Extended Bose–Hubbard model on the Shastry–Sutherland lattice at filling 1/2

Each site of the infinite Shastry–Sutherland lattice (a square lattice with orthogonal diagonals in every second square) holds any number of bosons, n = b†b. A site has 4 square bonds and 1 diagonal bond.
H = −Σ_square K_ij − 3 Σ_diagonal K_ij + (3/2) Σ_square n_i n_j + (9/2) Σ_diagonal n_i n_j + Σ u_i, with K_ij = b_i†b_j + h.c. and u = 3n(n − 1).
Bound e, the lowest energy per site at mean density ⟨n⟩ = 1/2.

Bounds and percentage ranges are rounded outwards (lower ends down, upper ends up). Gaps and other percentages come from the printed numbers.

Anderson's bound writes H as a sum of overlapping cluster Hamiltonians h, each at least its lowest level. Single bonds need no chemical potential here. Each h conserves N = Σ n, so small N can be diagonalized (levels at or near the minimum are rounded down, to certified floors). For the tail of large N, h is bounded by a sum of one-site floors, since ±K_ij ≤ n_i + n_j, and n_i n_j ≥ 0.
A square bond has h = −K₁₂ + (3/2)n₁n₂ + (1/7)(u₁ + u₂). On |1, 1⟩, |2, 0⟩ (symmetrized) it is [3/2, −2; −2, 6/7]. For N = 0…5 the lowest levels are 0, −1.0001, −0.847, 0.446, 2.854, 6.33. For whole n the floor is (3/7)n² − (10/7)n ≥ n − 24/7 on each end, so h ≥ N − 48/7, which is at least −0.8572 from N = 6 on.
A diagonal bond has 3 times the h of a square bond.
So e ≥ 2 × (−1.0001) + 1/2 × (−3.0003) ≥ −3.501.

For the star of bonds around a site, let h be 0.71u + 0.39n at the centre, plus the mean of 0.18u + 0.21n − 2K + 3n n_centre over its 4 square neighbours, plus 0.11u + 0.45n − 1.5K + 2.25n n_centre for its diagonal neighbour. For N = 0…6 the lowest levels are 0, −1.455, −1.718, −1.7194, −1.592, −1.378, −1.092, and none is below −0.740 from there to N = 24. For whole n the floor is 2.13n² − 5.24n ≥ 0.89n − 4 on the centre, 0.135n² − 0.5825n ≥ 0.89n − 3.9875 on each of 4 tips and 0.33n² − 1.38n ≥ 0.89n − 3.84 on one tip, so h ≥ 0.89N − 23.79, which is at least −1.54 from N = 25 on. The stars add up to H with u replaced by u + 1.05n, so e ≥ −0.525 − 1.7194 ≥ −2.245.

Trial states bound e from above. The best Gutzwiller product of one-site states that was found has probabilities P(0), P(1), … ≈ 0.565, 0.373, 0.058, 0.004, <0.001, … with |⟨b⟩| = 0.69. From its unrounded amplitudes, on-site energy 0.414, neighbours' interaction 1.313 and hopping −3.363 give e ≤ −1.636. Products of clusters of 2 sites, holding all the diagonal bonds, give −1.832. Those of 4 sites, holding 1/4 of the square bonds and all the diagonal bonds, give −1.865.

In the table, a cluster's bonds first have equal weights within a class, each with its share of its ends. Then each u, n, K_ij and n_i n_j gets its own weight. The chemical potential is optimized for every entry. Sectors up to the listed N (lower for a row's smaller clusters) are certified one by one, on symmetric states, which hold the lowest level by Perron–Frobenius. A star's rim is the bonds among its tips. An asterisk means that the tail's floor is reached, so a higher N could do better. Gaps from the reweighted bounds to −1.865 are relative to T = 3.27, the size of the hopping energy in the cluster product.
clusters | sites | N ≤ | states in the largest sector | e ≥ (equal) | e ≥ (reweighted) | gap | seconds
bonds | 2, 2 | 24 | 13 | −3.501 | −3.501 | 50% | 0.2
triangles | 3 | 10 | 36 | −2.593 | −2.591 | 22% | 0.1
4-rings + diagonal bonds | 4, 2 | 12 | 72 | −2.970 | −2.887 | 31% | 0.1
two triangles on one bond | 4 | 15 | 240 | −2.506 | −2.492* | 19% | 0.5
stars | 6 | 28 | 15414 | −2.278 | −2.245 | 12% | 9
stars with their rims | 6 | 28 | 69224 | −2.359 | −2.231* | 11% | 98

For the stars with their rims, leaving the weights of n, of u or of the bonds unoptimized gives −2.234, −2.267 or −2.325. With all weights free, also making equivalent sites agree on every P(n) up to n = 4 gives −2.230. Thus −2.230 ≤ e ≤ −1.865, and the Gutzwiller bound is too high by 7.0% to 19% of T.

With the hopping scaled by s, using reweighted two triangles on one bond:
s | e ≥ | Gutzwiller e ≤ | its largest |⟨b⟩|
1/4 | 0.076 | 0.665 | 0.60
1/2 | −0.763 | 0.004 | 0.67
3/4 | −1.624 (limited by the tail) | −0.803 | 0.69
5/4 | −3.363 | −2.482 | 0.70
3/2 | −4.235 | −3.336 | 0.70
2 | −5.981 | −5.056 | 0.70
As e is concave in s, the true hopping energy at s = 1 is at least (−5.981 + 1.865)/1 = −4.116 and at most (−1.865 − 0.076)/0.75 = −2.588.